The second gap of the optical superlattice 8 cos 2x − 12 cos 8x − 8 cos 10x

An atom on the infinite line has H = −d²/dx² + V with V = 8 cos 2x − 12 cos 8x − 8 cos 10x, of period π, in recoil units. Bound the gap between bands 2 and 3.

Bounds are rounded outwards (lower ones down, upper ones up). Percentages, and bounds on the gap for this V, come from the printed numbers.

V is even, so by Floquet theory gap n lies between the levels aₙ and bₙ that grow out of cos nx and sin nx. Here they are a₂ and b₂, of period π. Subdividing the period proves V ≥ v = −14.3, against −28 from the amplitudes alone.

a₂ is the second level among 1, cos 2x, cos 4x, …, where
V × 1 = 8 cos 2x − 12 cos 8x − 8 cos 10x
V cos 2x = 4 + 4 cos 4x − 6 cos 6x − 4 cos 8x − 6 cos 10x − 4 cos 12x
V cos 4x = 4 cos 2x − 6 cos 4x − 6 cos 12x − 4 cos 14x
V cos 6x = −6 cos 2x + 4 cos 8x − 6 cos 14x − 4 cos 16x
V cos 8x = −6 − 4 cos 2x + 4 cos 6x + 4 cos 10x − 6 cos 16x − 4 cos 18x
Twice the mean of f(H − E)g, for f and g up to cos 8x, is the matrix

  [−2E, 8, 0, 0, −12]
  [8, 4 − E, 4, −6, −4]
  [0, 4, 10 − E, 0, 0]
  [0, −6, 0, 36 − E, 4]
  [−12, −4, 0, 4, 64 − E]

At E = 4.5 its pivots in Gaussian elimination (exact in sign) are −9.00, 6.61, 3.08, 21.8 and −0.557. As two are negative, min–max gives a₂ < 4.5. On the omitted waves H − E ≥ q² + v − E, where q ≥ 10 is the wave number. So the Schur complement is at least the matrix minus Σ uuᵀ/(q² + v − E), with u each wave's column of couplings. For the lower bound take E = 3.91:

omitted | u | denominator
cos 10x | (−8, −6, 0, 0, 4) | 100 − 14.3 − 3.91 = 81.79
cos 12x | (0, −4, −6, 0, 0) | 144 − 14.3 − 3.91 = 125.79
cos 14x | (0, 0, −4, −6, 0) | 196 − 14.3 − 3.91 = 177.79
cos 16x | (0, 0, 0, −4, −6) | 256 − 14.3 − 3.91 = 237.79
cos 18x | (0, 0, 0, 0, −4) | 324 − 14.3 − 3.91 = 305.79

The entries that change are
(1, 1): −7.82 − 64/81.79 ≈ −8.602492
(1, 2): 8 − 48/81.79 ≈ 7.413131
(1, 5): −12 + 32/81.79 ≈ −11.608754
(2, 2): 0.09 − 36/81.79 − 16/125.79 ≈ −0.477348
(2, 3): 4 − 24/125.79 ≈ 3.809206
(2, 5): −4 + 24/81.79 ≈ −3.706566
(3, 3): 6.09 − 36/125.79 − 16/177.79 ≈ 5.713815
(3, 4): 0 − 24/177.79 ≈ −0.134991
(4, 4): 32.09 − 36/177.79 − 16/237.79 ≈ 31.820228
(4, 5): 4 − 24/237.79 ≈ 3.899071
(5, 5): 60.09 − 16/81.79 − 36/237.79 − 16/305.79 ≈ 59.690659

The pivots become −8.60, 5.91, 3.26, 21.5 and 0.707. As only one is negative, a₂ ≥ 3.91.

b₂ is the lowest level among sin 2x, sin 4x, sin 6x, …, where
V sin 2x = 4 sin 4x + 6 sin 6x + 4 sin 8x − 6 sin 10x − 4 sin 12x
V sin 4x = 4 sin 2x + 6 sin 4x + 8 sin 6x − 6 sin 12x − 4 sin 14x
V sin 6x = 6 sin 2x + 8 sin 4x + 4 sin 8x − 6 sin 14x − 4 sin 16x
V sin 8x = 4 sin 2x + 4 sin 6x + 4 sin 10x − 6 sin 16x − 4 sin 18x
V sin 10x = −6 sin 2x + 4 sin 8x + 4 sin 12x − 6 sin 18x − 4 sin 20x
Up to sin 10x the matrix is

  [4 − E, 4, 6, 4, −6]
  [4, 22 − E, 8, 0, 0]
  [6, 8, 36 − E, 4, 0]
  [4, 0, 4, 64 − E, 4]
  [−6, 0, 0, 4, 100 − E]

At E = 1.99 its pivots are 2.01, 12.0, 14.8, 41.3 and −1.38. As one is negative, b₂ < 1.99. For the lower bound take E = 1.9:

omitted | u | denominator
sin 12x | (−4, −6, 0, 0, 4) | 144 − 14.3 − 1.9 = 127.8
sin 14x | (0, −4, −6, 0, 0) | 196 − 14.3 − 1.9 = 179.8
sin 16x | (0, 0, −4, −6, 0) | 256 − 14.3 − 1.9 = 239.8
sin 18x | (0, 0, 0, −4, −6) | 324 − 14.3 − 1.9 = 307.8
sin 20x | (0, 0, 0, 0, −4) | 400 − 14.3 − 1.9 = 383.8

The entries that change are
(1, 1): 2.1 − 16/127.8 ≈ 1.9748
(1, 2): 4 − 24/127.8 ≈ 3.8122
(1, 5): −6 + 16/127.8 ≈ −5.8748
(2, 2): 20.1 − 36/127.8 − 16/179.8 ≈ 19.7293
(2, 3): 8 − 24/179.8 ≈ 7.8665
(2, 5): 0 + 24/127.8 ≈ 0.1878
(3, 3): 34.1 − 36/179.8 − 16/239.8 ≈ 33.8331
(3, 4): 4 − 24/239.8 ≈ 3.8999
(4, 4): 62.1 − 36/239.8 − 16/307.8 ≈ 61.8979
(4, 5): 4 − 24/307.8 ≈ 3.9220
(5, 5): 98.1 − 16/127.8 − 36/307.8 − 16/383.8 ≈ 97.8162

The pivots become 1.97, 12.4, 14.5, 41.3 and 2.18. As none is negative, b₂ ≥ 1.9.

So 1.92 ≤ a₂ − b₂ ≤ 2.6. With other numbers of waves in each sector:

waves | b₂ | a₂ | uncertainty/gap | time
2 | [1.2, 3.2] | [0.2, 8.1] | 474% | 2 ms
3 | [1.81, 2.55] | [3.0, 5.8] | 170% | 2 ms
4 | [1.83, 2.37] | [3.5, 5.4] | 117% | 3 ms
5 | [1.908, 1.985] | [3.91, 4.50] | 32% | 2 ms
6 | [1.913, 1.929] | [4.000, 4.017] | 1.6% | 2 ms
7 | [1.9143, 1.9179] | [4.000, 4.016] | 0.94% | 2 ms
8 | [1.91455, 1.91499] | [4.0011, 4.0095] | 0.42% | 2 ms
9 | [1.91455, 1.91492] | [4.0015, 4.0043] | 0.15% | 2 ms
10 | [1.9145708, 1.9145780] | [4.00169, 4.00188] | 0.0094% | 2 ms
11 | [1.9145708, 1.9145757] | [4.0016988, 4.0017057] | 0.00057% | 2 ms

The gap therefore lies in [2.0871231, 2.0871349]. Against a₂ ≈ 4.0017, the upper bound from five waves, 4.4922, is 0.4905 too high and the lower one, 3.9193, is 0.0824 too low. Using the smallest denominator throughout would leave it 0.1025 too low. Aronszajn's projection of V − v on the same waves leaves it 0.0547 too low.

Perturbatively, a₂ − b₂ is about twice the amplitude for scattering from wave number −2 to 2. Keeping only forward steps:
−2 → 0 → 2: 4×4/4 ≈ 4.00
Twice that is about 8.00, which is 3.83 times the true value.

Changing one amplitude:

amplitude of cos 10x | a₂ − b₂
8 | [2.16, 2.17]
0 | [2.22, 2.23]
−4 | [2.18, 2.19]
−8 | [2.08, 2.09]
−16 | [1.80, 1.81]
−24 | [1.47, 1.48]